Bose–Bose mixture on the fluorite lattice at filling 1/2 + 1/4

Each site of the infinite fluorite lattice (fcc A sites, bonded to B sites in all the tetrahedral holes) holds any number of bosons a and b, with n = n_a + n_b. An A site (1/3 of all) has 8 neighbours, and a B site has 4 neighbours.
H = −Σ_⟨ij⟩ K_ij + Σ u_i, with K_ij = a_i†a_j + ½b_i†b_j + h.c. and u = 30n_a(n_a − 1) + 60n_b(n_b − 1) + 120n_a n_b.
Bound e, the lowest energy per site at mean density ⟨n_a⟩ = 1/2 and ⟨n_b⟩ = 1/4.

Bounds and percentage ranges are rounded outwards (lower ends down, upper ends up). Gaps and other percentages come from the printed numbers.

Anderson's bound writes H as a sum of overlapping cluster Hamiltonians h, each at least its lowest level. A chemical potential handles the density: replacing u by v = u − 3.46n_a − 4.33n_b shifts e by −2.8125. Each h conserves N = Σ n, so small N can be diagonalized (levels at or near the minimum are rounded down, to certified floors). For the tail of large N, h is bounded by a sum of one-site floors, since K_ij ≤ κ_i + κ_j with κ = n_a + ½n_b, and minimizing over the composition gives u ≥ 30n² − 30n_a − 60n_b. Of the coefficients of n_a and n_b, the lower is used for n.
A bond, from A to B, has h = −K₁₂ + (1/8)v₁ + ¼v₂. On |0, ab⟩, |b, a⟩, |a, b⟩, |ab, 0⟩ it is [28.0525, −1/2, −1, 0; −1/2, −45/32, 0, −1; −1, 0, −1.515, −1/2; 0, −1, −1/2, 14.02625]. For N = 0…4 the lowest levels, with their (N_a, N_b), are 0, −1.6719 (1, 0), −1.6728 (0, 2), 5.064 (3, 0), 17.458 (4, 0). For whole n the floor is 3.75n² − 8.54125n ≥ 10n − 22.0825 on A and 7.5n² − 16.5825n ≥ 10n − 23.165 on B, so h ≥ 10N − 45.2475, which is at least 4.7525 from N = 5 on. So e ≥ 2.8125 + 8/3 × (−1.6728) ≥ −1.649.

Trial states bound e from above. The best Gutzwiller product of one-site states that was found without phase separation has probabilities P(0), P(1), … ≈ 0.316, 0.681, 0.003, <0.001, … with |⟨a⟩| = 0.46 and |⟨b⟩| = 0.24 on A, and 0.220, 0.779, 0.001, <0.001, … with |⟨a⟩| = 0.36 and |⟨b⟩| = 0.27 on B. From its unrounded amplitudes, on-site energy 0.1082 and hopping −1.0631 give e ≤ −0.954. Products of clusters of 2 and 1 sites, holding 1/8 of the bonds, give −0.963. Those of 3 sites, holding 1/4 of the bonds, give −0.973. Separating the species, each at density 3/4, in a cluster product, gives 2/3 × (−1.219) + 1/3 × (−0.538), or e ≤ −0.992.

In the table, a cluster's bonds first have equal weights within a class, each with its share of its ends. Then each u, n_a, n_b and bond gets its own weight. The chemical potential is optimized for every entry. Sectors up to the listed N are certified one by one, on symmetric states, which hold the lowest level by Perron–Frobenius. Gaps from the reweighted bounds to −0.992 are relative to T = 1.14, the size of the hopping energy in the phase-separated state.
clusters | sites | N ≤ | states in the largest sector | e ≥ (equal) | e ≥ (reweighted) | gap | seconds
bonds | 2 | 18 | 100 | −1.647 | −1.647 | 57% | 0.9
pairs of adjacent bonds | 3, 3 | 8 | 117 | −1.618 | −1.587 | 52% | 1
4-rings | 4 | 10 | 856 | −1.395 | −1.395 | 35% | 0.9

At the optimum the 4-site cluster has N = 2 and 3 with weights 0.04 and 0.96. Thus −1.395 ≤ e ≤ −0.992, and the Gutzwiller bound is too high by 3.3% to 39% of T.

With the hopping scaled by s, using reweighted 4-rings:
s | e ≥ | Gutzwiller e ≤
1/4 | −0.303 | −0.220
1/2 | −0.635 | −0.451
3/4 | −0.999 | −0.696
5/4 | −1.820 | −1.228
3/2 | −2.274 | −1.518
2 | −3.260 | −2.150
As e is concave in s, the true hopping energy at s = 1 is at least (−3.26 + 0.992)/1 = −2.268 and at most (−0.992 + 0.303)/0.75 < −0.918.